Sturmian bounds for H₆⁵⁺ as a piece of the body-centred cubic lattice

Nuclei 1–6, each of charge 1, are fixed at (0,2,1), (1,1,0), (1,1,2), (2,0,1), (3,1,0) and (4,2,1), in units of 1/√3. An electron in ℝ³, at distances r₁, …, r₆ from them, has H = −½Δ − 1/r₁ − … − 1/r₆ in atomic units. We enclose its ground energy E.

Bounds are rounded outwards (lower ones down, upper ones up), and the ratios Mv/v up for E's lower bound and down for its upper one. Gaps and percentages of −E come from the printed bounds.

The point group is C₁, and no two sites are equivalent. The table gives the distances Rᵢⱼ, the potential of the other charges Zⱼ, and ⟨H⟩ (rounded up) in each nucleus's own 1s orbital. Distances, overlaps and matrices are shown rounded, but used unrounded.
site | to 1 | to 2 | to 3 | to 4 | to 5 | to 6 | Σ Zⱼ/Rᵢⱼ | 1s energy
1 | 0 | 1 | 1 | 1.63 | 1.91 | 2.31 | 3.57 | −3.41
2 | 1 | 0 | 1.15 | 1 | 1.15 | 1.91 | 4.25 | −3.80
3 | 1 | 1.15 | 0 | 1 | 1.63 | 1.91 | 4.00 | −3.67
4 | 1.63 | 1 | 1 | 0 | 1 | 1.63 | 4.22 | −3.78
5 | 1.91 | 1.15 | 1.63 | 1 | 0 | 1 | 4.00 | −3.67
6 | 2.31 | 1.91 | 1.91 | 1.63 | 1 | 0 | 3.09 | −3.17
Site 2 gives E ≤ −3.80, and merging all 6 units of charge gives E ≥ −18.

In the inner product of −½Δ + k²/2, k/rᵢ = Σₙ Pᵢₙ/n, where Pᵢₙ projects on the n² Sturmians of shell n about site i (hydrogen orbitals, all with exponent k). So H ≥ −k²/2 exactly when K = Σ ZᵢPᵢₙ/n is at most k (Birman–Schwinger). Past shell N, replacing 1/n by 1/(N+1) raises K and gives a lower bound on E, while replacing it by 0 gives an upper bound. As Σₙ Pᵢₙ = 1, either leaves a finite matrix.

For N = 1, K ≤ 3 + ½Σ ZᵢPᵢ₁, and that sum's nonzero eigenvalues are those of Mᵢⱼ = S(Rᵢⱼ)Zⱼ, with the overlap S(R) = (1+kR)e^(−kR). For a positive v, the top one lies between the least and greatest (Mv)ᵢ/vᵢ (Collatz–Wielandt). At k = 3.7, S(1) = 0.116, S(1.15) = 0.074, S(1.63) = 0.017, S(1.91) = 0.0068 and S(2.31) = 0.0019. Here are M and a v:
M | 1 | 2 | 3 | 4 | 5 | 6 | v | Mv/v
1 | 1 | 0.116 | 0.116 | 0.017 | 0.007 | 0.002 | 1 | 1.258
2 | 0.116 | 1 | 0.074 | 0.116 | 0.074 | 0.007 | 1 | 1.387
3 | 0.116 | 0.074 | 1 | 0.116 | 0.017 | 0.007 | 1 | 1.330
4 | 0.017 | 0.116 | 0.116 | 1 | 0.116 | 0.017 | 1 | 1.383
5 | 0.007 | 0.074 | 0.017 | 0.116 | 1 | 0.116 | 1 | 1.330
6 | 0.002 | 0.007 | 0.007 | 0.017 | 0.116 | 1 | 1 | 1.149
So K ≤ 3 + 1.387/2 ≤ 3.7, and E ≥ −6.845.
For the upper bound, K ≥ Σ ZᵢPᵢ₁. At k = 2.15, S(1) = 0.367, S(1.15) = 0.291, S(1.63) = 0.135, S(1.91) = 0.083 and S(2.31) = 0.042. Here are M and a v:
M | 1 | 2 | 3 | 4 | 5 | 6 | v | Mv/v
1 | 1 | 0.367 | 0.367 | 0.135 | 0.083 | 0.042 | 6 | 2.221
2 | 0.367 | 1 | 0.291 | 0.367 | 0.291 | 0.083 | 8 | 2.192
3 | 0.367 | 0.291 | 1 | 0.367 | 0.135 | 0.083 | 7 | 2.248
4 | 0.135 | 0.367 | 0.367 | 1 | 0.367 | 0.135 | 8 | 2.177
5 | 0.083 | 0.291 | 0.135 | 0.367 | 1 | 0.367 | 7 | 2.167
6 | 0.042 | 0.083 | 0.083 | 0.135 | 0.367 | 1 | 4 | 2.286
So K reaches 2.167 ≥ 2.15, and E ≤ −2.31125.

More shells, with k tuned, give these bounds in interval arithmetic.
N | functions | tail 6/(N+1) | lower | upper | gap/(−E) | time
1 | 6 | 3 | −6.73 | −2.37 | 89% | 50 ms
2 | 30 | 2 | −5.18 | −3.77 | 29% | 40 ms
3 | 84 | 3/2 | −4.96 | −4.56 | 8.2% | 50 ms
4 | 180 | 6/5 | −4.92 | −4.80 | 2.5% | 90 ms
6 | 546 | 6/7 | −4.899 | −4.876 | 0.47% | 0.4 s
8 | 1224 | 2/3 | −4.8950 | −4.8855 | 0.19% | 2.2 s
9 | 1710 | 3/5 | −4.8941 | −4.8870 | 0.15% | 4.8 s
From N = 6 to 9 the gap falls like N^−2.9. The upper bound passes site 2's −3.80 by N = 3. An uncertified Ritz calculation in 294 Gaussians gives −4.8913.

A cut only misprices the weight beyond it. Here, uncertified, are the N = 9 trial state's weights ⟨Pᵢₙ⟩ in percent, the Gaussians' ⟨1/rᵢ⟩ = −∂E/∂Zᵢ, and the same derivative of the N = 2 lower bound.
site | n=1 | 2 | 3 | 4 | 5 | n>5 | ⟨1/rᵢ⟩ | at N=2
1 | 12.4 | 31.8 | 35.5 | 14.9 | 3.0 | 2.4 | 0.900 | 1.10
2 | 34.6 | 44.6 | 17.8 | 1.5 | 0.7 | 0.8 | 1.28 | 1.44
3 | 24.6 | 41.7 | 26.6 | 4.8 | 1.1 | 1.2 | 1.12 | 1.29
4 | 33.8 | 44.9 | 18.0 | 1.6 | 0.9 | 0.8 | 1.27 | 1.41
5 | 20.8 | 37.2 | 29.9 | 9.0 | 1.6 | 1.5 | 1.05 | 1.18
6 | 4.0 | 16.3 | 33.7 | 30.3 | 10.4 | 5.3 | 0.678 | 0.867
So ⟨−½Δ⟩ ≈ −4.891 + 0.900 + 1.28 + 1.12 + 1.27 + 1.05 + 0.678 ≈ 1.4. Cutting only some sites from 6 shells to 2 drops the lower bound from −4.899 to −5.012 for {6} (2.3% of −E), −4.949 for {1} (1.0%), −4.930 for {5} (0.63%), −4.919 for {3} (0.41%), −4.910 for {4} (0.23%) and −4.909 for {2} (0.20%).

Changing the charge of {5}, at N = 6:
charge | E
0.25 | [−4.200, −4.179]
0.5 | [−4.417, −4.396]
0.75 | [−4.649, −4.627]
1 | [−4.899, −4.876]
1.25 | [−5.177, −5.150]
1.5 | [−5.491, −5.456]
E is concave in it, with slope −⟨1/r₅⟩. So the chords from 1 to 0.5 and 1.25 prove 0.91 ≤ ⟨1/r₅⟩ ≤ 1.21.